Ground-state phase diagram of the Ising model on the chain

The infinite chain has a site at every integer x, and R is the distance between two sites. Each site has a spin σ = ±1, and H = Σ J σᵢσⱼ, counting each pair once, with couplings labelled by symmetry class.

class | R² | example | pairs per site
1 | 1 | 0 to 1 | 1
2 | 4 | 0 to 2 | 1
4 | 16 | −3 to 1 | 1

Bound the ground-state energy per site, E₀, for all real J₁, J₂ and J₄.

With spatial averages C = ⟨σᵢσⱼ⟩, the energy per site is E = J₁C₁ + J₂C₂ + J₄C₄. An inequality that holds in every state of a small cluster can be averaged over all the cluster's symmetry images. That makes it a linear constraint on these moments in any configuration, periodic or not. Below, a, b, c, … are the values on a cluster's sites, in order, and brackets give the classes of their pairs.

On the straight row a at 0, b at 1, c at 2 [ab, bc in class 1; ac in 2], ⟨(a−b+c)²⟩ = 3 − 4C₁ + 2C₂ ≥ 1, as the sum is odd, so L₁ = 1 − 2C₁ + C₂ ≥ 0.
On the straight row a at −2, b at 0, c at 2 [ab, bc in 2; ac in 4], (a−b+c)² ≥ 1 gives L₂ = 1 − 2C₂ + C₄ ≥ 0.
On the sites of L₂, (a+b+c)² ≥ 1 gives L₃ = 1 + 2C₂ + C₄ ≥ 0.
On the sites of L₁, (a+b+c)² ≥ 1 gives L₄ = 1 + 2C₁ + C₂ ≥ 0.

These, with the obvious 1 − C₄ ≥ 0, enclose a polytope with 5 vertices. As E is linear, its least value at a vertex bounds E₀ from below.

vertex | k with Lₖ = 0 | C₁ | C₂ | C₄ | E
I | 1, 2 | 1 | 1 | 1 | J₁ + J₂ + J₄
II | 2, 4 | −1 | 1 | 1 | J₂ + J₄ − J₁
III | 1, 3, 4 | 0 | −1 | 1 | J₄ − J₂
IV | 1, 2, 3 | 1/2 | 0 | −1 | (J₁ − 2J₄)/2
V | 2, 3, 4 | −1/2 | 0 | −1 | (−J₁ − 2J₄)/2

Periodic structures realize these:
I: σ = +1 everywhere.
II: σ = −1 only where x ≡ 0 mod 2 (2-site cell).
III: σ = −1 only where x ≡ 0, 1 mod 4 (4-site cell).
IV: σ = −1 only where x ≡ 0, 1, 2, 3 mod 8 (8-site cell).
V: σ = −1 only where x ≡ 0, 1, 3, 6 mod 8 (8-site cell).

As all 5 are realized, the bound is always exact. A realized vertex is a ground state wherever no adjacent vertex (in brackets) is lower:
I: J₁ ≤ 0 (II), J₁ + 2J₂ ≤ 0 (III), J₁ + 2J₂ + 4J₄ ≤ 0 (IV).
II: J₁ ≥ 0 (I), J₁ ≥ 2J₂ (III), J₁ ≥ 2J₂ + 4J₄ (V).
III: J₁ + 2J₂ ≥ 0 (I), 2J₂ ≥ J₁ (II), J₁ + 2J₂ ≥ 4J₄ (IV), 2J₂ ≥ J₁ + 4J₄ (V).
IV: J₁ + 2J₂ + 4J₄ ≥ 0 (I), 4J₄ ≥ J₁ + 2J₂ (III), J₁ ≤ 0 (V).
V: 2J₂ + 4J₄ ≥ J₁ (II), J₁ + 4J₄ ≥ 2J₂ (III), J₁ ≥ 0 (IV).

The last table starts from the box in which each moment has its own range, and admits the Lₖ by cluster size. It counts the region's vertices and those that a structure realizes. The searches whose results were kept took 0.5 s.

inequalities | vertices | realized | relative volume
none | 8 | 2 | 4.00
up to 3 sites | 5 | 5 | 1.00